Ground-state phase diagram of the Ising model on the stuffed kagome lattice

The infinite stuffed kagome lattice consists of the integer points (x, y), of type A where x and y are both even and B elsewhere, with metric R² = x² + xy + y². Each site has a spin σ = ±1, and H = Σ J σᵢσⱼ + Σ Y σᵢσⱼσₖσₗ, counting each pair once, with couplings labelled by symmetry class. Y acts on every image of the rhombus (0,0), (1,0), (−1,1), (0,1) (3/2 per site).

class | R² | example | pairs per site
1 | 1 | (0,0) to (1,0), A–B | 3/2
1′ | 1 | (1,0) to (0,1), B–B | 3/2

Bound the ground-state energy per site, E₀, for all real J₁, J₁′ and Y.

With spatial averages C = ⟨σᵢσⱼ⟩ and U = ⟨σᵢσⱼσₖσₗ⟩, the energy per site is E = (3/2)J₁C₁ + (3/2)J₁′C₁′ + (3/2)YU. An inequality that holds in every state of a small cluster can be averaged over all the cluster's symmetry images. That makes it a linear constraint on these moments in any configuration, periodic or not. Below, a, b, c, … are the values on a cluster's sites, in order, and brackets give the classes of their pairs.

On the equilateral triangle a (0,0), b (1,0), c (0,1) [ab, ac in class 1; bc in 1′], ⟨(b+c−a)²⟩ = 3 − 4C₁ + 2C₁′ ≥ 1, as the sum is odd, so L₁ = 1 − 2C₁ + C₁′ ≥ 0.
On the equilateral triangle a (1,0), b (0,1), c (1,1) [all pairs in class 1′], (a+b+c)² ≥ 1 gives L₂ = 1 + 3C₁′ ≥ 0.
On the sites of L₁, (a+b+c)² ≥ 1 gives L₃ = 1 + 2C₁ + C₁′ ≥ 0.
On the rhombus a (0,0), b (1,0), c (−1,1), d (0,1), add these lines, whose means follow the arrows:
  −(ab + ac) → −2C₁
  −(bd + cd) → −2C₁′
  2abcd → 2U
Over 2⁴ states the least sum is −2, so L₄ = 1 − C₁ − C₁′ + U ≥ 0.
On the sites of L₄, add:
  −(ab + ac) → −2C₁
  bd + cd → 2C₁′
  −2abcd → −2U
Over 2⁴ states the least sum is −2, so L₅ = 1 − C₁ + C₁′ − U ≥ 0.
On the sites of L₄, add:
  ab + ac → 2C₁
  −(bd + cd) → −2C₁′
  −2abcd → −2U
Over 2⁴ states the least sum is −2, so L₆ = 1 + C₁ − C₁′ − U ≥ 0.
On the sites of L₄, add:
  ab + ac → 2C₁
  bd + cd → 2C₁′
  2abcd → 2U
Over 2⁴ states the least sum is −2, so L₇ = 1 + C₁ + C₁′ + U ≥ 0.

These enclose a polytope with 6 vertices. As E is linear, its least value at a vertex bounds E₀ from below.

vertex | k with Lₖ = 0 | C₁ | C₁′ | U | E
I | 1, 4, 5, 6 | 1 | 1 | 1 | (3J₁ + 3J₁′ + 3Y)/2
II | 1, 2, 4, 7 | 1/3 | −1/3 | −1 | (J₁ − J₁′ − 3Y)/2
III | 2, 3, 5, 6 | −1/3 | −1/3 | 1 | (3Y − J₁ − J₁′)/2
IV | 3, 4, 6, 7 | −1 | 1 | −1 | (3J₁′ − 3J₁ − 3Y)/2
V | 1, 2, 5 | 1/3 | −1/3 | 1/3 | (J₁ − J₁′ + Y)/2
VI | 2, 3, 7 | −1/3 | −1/3 | −1/3 | (−J₁ − J₁′ − Y)/2

Periodic structures realize these:
I: σ = +1 everywhere.
II: σ = −1 only at (1,0), with periods (2,0), (0,2) (4-site cell).
III: σ = −1 only where y ≡ 1 mod 2 (4-site cell).
IV: σ = −1 on type A and σ = +1 on type B.
V: σ = −1 only at (0,0), (0,1), (3,1), (1,2), with periods (2,2), (−2,4) (12-site √3×√3 cell).
VI: σ = +1 only where x − y ≡ 0 mod 3 (12-site √3×√3 cell).

As all 6 are realized, the bound is always exact. A realized vertex is a ground state wherever no adjacent vertex (in brackets) is lower:
I: J₁ + 2J₁′ + 3Y ≤ 0 (II), J₁ + J₁′ ≤ 0 (III), J₁ + Y ≤ 0 (IV), J₁ + 2J₁′ + Y ≤ 0 (V).
II: J₁ + 2J₁′ + 3Y ≥ 0 (I), J₁′ ≥ J₁ (IV), Y ≥ 0 (V), Y ≥ J₁ (VI).
III: J₁ + J₁′ ≥ 0 (I), 2J₁′ ≥ J₁ + 3Y (IV), J₁ ≥ Y (V), Y ≤ 0 (VI).
IV: J₁ + Y ≥ 0 (I), J₁ ≥ J₁′ (II), J₁ + 3Y ≥ 2J₁′ (III), J₁ + Y ≥ 2J₁′ (VI).
V: J₁ + 2J₁′ + Y ≥ 0 (I), Y ≤ 0 (II), Y ≥ J₁ (III).
VI: J₁ ≥ Y (II), Y ≥ 0 (III), 2J₁′ ≥ J₁ + Y (IV).

The last table starts from the box in which each moment has its own range, and admits the Lₖ by cluster size. It counts the region's vertices and those that a structure realizes. The searches whose results were kept took 0.3 s.

inequalities | vertices | realized | relative volume
none | 8 | 2 | 5.06
up to 3 sites | 8 | 4 | 2.25
up to 4 sites | 6 | 6 | 1.00